A lower bound from overlapping impurity models for a 12-site piece of the square lattice in the Hubbard model

The sites, with one orbital each, lie on a square grid:

     1   2   3   4
 5   6       7   8
 9  10  11  12

The 14 nearest-neighbour bonds are 1–2–3–4, 5–6, 7–8, 9–10–11–12, 1–6, 3–7, 4–8, 5–9, 6–10 and 7–12. The Hamiltonian is H = −t Σ hᵢⱼ + U Σ nᵢ↑nᵢ↓, where hᵢⱼ = Σσ (c†ᵢσ cⱼσ + h.c.) hops along a bond. Here t = 1 and U = 2, so energies are in units of t.

We bound E₀, the lowest energy of this finite lattice model with 11 electrons, by writing H as small impurity models plus free electrons.

Bounds are rounded outwards (lower ones down, upper ones up). Gaps and their percentages come from the printed numbers.

The one-electron levels are ±2.414, ±2.170, ±1.481, ±1, ±0.414 and ±0.311, so 11 free electrons leave an open shell, with one in the orbital at −0.311. The best determinant found gives −10.309 and a Lanczos vector of spin 1/2 over 731,808 determinants gives E₀ ≤ −11.069. The difference, 0.760, serves as the correlation energy.

Let P be the spin-summed density matrix of free electrons at a temperature τ. For τ = 0.5, the best of seven tried for single sites, the chemical potential is −0.20 and the occupations, each rounded from its full value, are 1.98, 1.96, 1.86, 1.66, 1.21, 1.11, 0.53, 0.45, 0.16, 0.07, 0.02 and 0.01. In P, site i is tied to just one other orbital, its bath fᵢ ∝ Σ Pᵢⱼcⱼ over j ≠ i. Since 2n↑n↓ = (n − 1)² + (n − 1), we take from H, for each site, the two-orbital piece (nᵢ − 1)² − vΣσ(c†ᵢσfᵢσ + h.c.) + a(nᵢ − 1) + b(Σσ f†ᵢσfᵢσ − 1), with fᵢ normalized. What remains has no interaction, and the lowest energies of all the parts add up to a lower bound, although the fᵢ overlap. A piece's lowest energy is taken over all electron numbers. Below, fᵢ is row i of 100P, rounded and without its smallest entries, for the first of the equivalent sites; v, a and b are tuned; and the slack is the piece's mean in the symmetry-averaged trial state less its bound.

sites | fᵢ ∝ | v | a | b | energy ≥ | slack
1, 2, 11, 12 | 57c₂ + 52c₆ − 15c₉ − 7c₄ + 4c₃ − 4c₇ − 4c₁₁ | 0.47 | 0.52 | 0.31 | −0.5723 | 0.080
3, 6, 7, 10 | 52c₂ + 44c₄ + 37c₇ − 7c₆ + 6c₈ + 4c₁ + 4c₉ − 4c₁₁ | 0.41 | 0.42 | 0.17 | −0.4708 | 0.125
4, 5, 8, 9 | 53c₈ + 44c₃ − 15c₁₂ − 7c₁ + 6c₇ + 4c₁₀ | 0.34 | 0.52 | 0.22 | −0.3580 | 0.114

The 12 pieces add up to at least −5.6044. H's one-body matrix less theirs has eigenvalues e = −2.1835, −1.9748, −1.3057, −0.9777, −0.5989, −0.5968, −0.5960, −0.5905, −0.5903, −0.3698, 0.4685 and 0.6754, and the remainder is Σ e(n − 1) over those orbitals, plus (U/2)(11 − 12) = −1. With 11 electrons Σ e(n − 1) is at least −6.038, so E₀ ≥ −1 − 6.038 − 5.6044 = −12.6424. The 12 pieces' slacks add up to 1.276, which is 81% of the 1.5734 between this and the upper bound.

With P unrounded, τ sets how far the baths reach. A piece can also be a bond with its baths (orthogonalized to it and each other), any one-body terms and tuned shares of U. Each bound is found and verified in about 0.09 s for sites and 0.7 s for bonds, and gaps are shares of the correlation energy.

τ | neighbours' share of Σ Pᵢⱼ², i ≠ j | E₀ ≥ from 12 sites | gap | E₀ ≥ from 14 bonds | gap
0.1 | 83% | −13.019 | 257% | −12.029 | 126%
0.2 | 87% | −12.889 | 239% | −11.955 | 117%
0.3 | 90% | −12.745 | 221% | −11.901 | 109%
0.5 | 95% | −12.681 | 212% | −11.838 | 101%
0.7 | 98% | −12.779 | 225% | −11.810 | 98%
1 | 99% | −12.934 | 245% | −11.821 | 99%
2 | 99.8% | −13.088 | 266% | −11.898 | 109%

At τ = 0.7, the 20 connected triples with their baths (up to six orbitals, 26 s) give E₀ ≥ −11.472, a gap of 53%. Without baths, the bounds and gaps are −15.271 (553%) for sites, −14.200 (412%) for bonds, −13.136 (272%) for triples and −12.256 (156%) for connected sets of four. At best, −11.472 ≤ E₀ ≤ −11.069. At other U, the best of those temperatures give:

U | best determinant | E₀ ≤ | τ | E₀ ≥ from sites | gap | τ | E₀ ≥ from bonds | gap
0.5 | −14.0211 | −14.0704 | 0.1 | −14.3564 | 580% | 0.2 | −14.2130 | 289%
1 | −12.773 | −12.970 | 0.2 | −13.704 | 373% | 0.3 | −13.332 | 184%
4 | −6.885 | −8.377 | 1 | −11.115 | 184% | 1 | −9.572 | 80%
8 | −4.369 | −5.809 | 2 | −9.315 | 243% | 2 | −7.547 | 121%